A particle in a floor plan of nine rectangles

· · A · ·
· B C D ·
E F G H I

The columns are 3, 3, 3, 3 and 4 wide, and the rows, from the top, 2, 2 and 1 high. Bound the lowest eigenvalue λ of the continuum −∇² in the lettered region, with ψ = 0 on its walls. Then bound the probabilities of some well-occupied rectangles.

Bounds, including those on probabilities, are rounded outwards (lower ones down, upper ones up). Gaps and the probabilities' ranges come from the printed bounds.

Enlarging the region lowers λ, so the enclosing 16×5 box gives λ ≥ π²(1/256 + 1/25) ≥ 0.4333. Rounding it into a disc of the same area 40 also lowers it (Faber–Krahn), so λ ≥ 2.4048²π/40 ≥ 0.4542. Along a wall-to-wall chord of length ℓ, the kinetic energy is at least π²/ℓ² per unit probability. Summed over the axis-parallel chords through a point, 1/ℓ² is 1/256 + 1/25 = 281/6400 in G; 1/81 + 1/25 = 106/2025 in C; 1/256 + 1/9 = 265/2304 in F and H; 1/81 + 1/9 = 10/81 in B and D; 1/25 + 1/9 = 34/225 in A; 1/256 + 1 = 257/256 in E and I. So λ ≥ 281π²/6400 ≥ 0.4333.

The inscribed 9×3 rectangle BCDFGH gives λ ≤ 10π²/81 ≤ 1.219. A better trial state mixes the normalized ground states of two rectangles, each extended by zero: u₁ on BCDFGH (9×3, level 1.219) and u₂ on ACG (3×5, level 1.492). Where they overlap, (∫uᵢuⱼ, ∫∇uᵢ·∇uⱼ) is (0.524, 0.272) for u₁u₂. These are rounded to the safe side, and ψ = 5u₁ + 3u₂ has ∫ψ² ≥ 49.72 and ∫|∇ψ|² ≤ 52.063, so λ ≤ 1.048.

Hersch's method gives each shared edge its own number p, and adds p∫ψ² over that edge to the energy on one side and −p∫ψ² on the other, which changes nothing in total. Each rectangle then separates into intervals with these Robin coefficients at their ends (∞ at walls), and λ is at least the lowest rectangle's level. The table gives each interval's two coefficients and its ground state, with rounded constants and coordinates measured within the rectangle, and adds up the exact levels, each rounded down.

rectangle | x ends: ground state | y ends: ground state | level ≥
A | (∞, ∞): sin(πx/3) | (−0.65, ∞): sinh(0.489(2−y)) | 1.096 − 0.239 = 0.857
B | (∞, −0.58): sinh(0.535x) | (0.7, ∞): sin(1.07(2−y)) | −0.287 + 1.153 = 0.866
C | (0.58, 0.58): cos(0.545x − 0.82) | (0.75, 0.65): cos(0.750y − 0.79) | 0.296 + 0.562 = 0.858
D | (−0.58, ∞): sinh(0.535(3−x)) | (0.7, ∞): sin(1.07(2−y)) | −0.287 + 1.153 = 0.866
E | (∞, −3): sinh(3.00x) | (∞, ∞): sin(πy) | −9.000 + 9.869 = 0.869
F | (3, −0.28): sin(0.133x + 0.044) | (∞, −0.7): sin(0.921y) | 0.017 + 0.847 = 0.864
G | (0.28, 0.28): cos(0.404x − 0.61) | (∞, −0.75): sin(0.845y) | 0.163 + 0.713 = 0.876
H | (−0.28, 3): sin(0.133(3−x) + 0.044) | (∞, −0.7): sin(0.921y) | 0.017 + 0.847 = 0.864
I | (−3, ∞): sinh(3.00(4−x)) | (∞, ∞): sin(πy) | −9.000 + 9.869 = 0.869

Hence λ ≥ 0.857, set by A. Subdividing tightens this. Each row below uses the optimal p on its grid for the lower bound, and Rayleigh–Ritz with piecewise biquadratic functions for the upper one. Graded parts grow as 1:3:5:… from both ends.

parts per side | numbers p | functions | lower | upper | gap/upper | time
1 | 10 | 21 | 0.861 | 0.945 | 8.9% | 7 ms
2 equal | 56 | 113 | 0.877 | 0.937 | 6.4% | 20 ms
4 equal | 256 | 513 | 0.901 | 0.931 | 3.2% | 40 ms
8 equal | 1088 | 2177 | 0.915 | 0.929 | 1.5% | 0.1 s
8 graded | 1088 | 2177 | 0.9213 | 0.9276 | 0.68% | 0.2 s
16 graded | 4480 | 8961 | 0.9255 | 0.9274 | 0.20% | 0.6 s

The certificate's 0.857 closes 85% of the gap between Faber–Krahn's 0.4542 and the upper bound 0.9274.

Add a potential ±v where the ground state has probability P. As a trial state it gives λ(±v) ≤ λ ± vP, so with λ ≤ 0.9274, Hersch's lower bounds on λ(+v) and λ(−v) confine P.

place | v | λ(+v) ≥ | λ(−v) ≥ | proved range of P | best trial state
C | 0.2 | 1.0434 | 0.7979 | 58.0% to 64.8% | 61.5%
A | 0.2 | 0.9430 | 0.9016 | 7.8% to 12.9% | 10.2%
B | 0.2 | 0.9390 | 0.9045 | 5.8% to 11.5% | 8.5%
G | 0.5 | 0.9601 | 0.8807 | 6.5% to 9.4% | 7.9%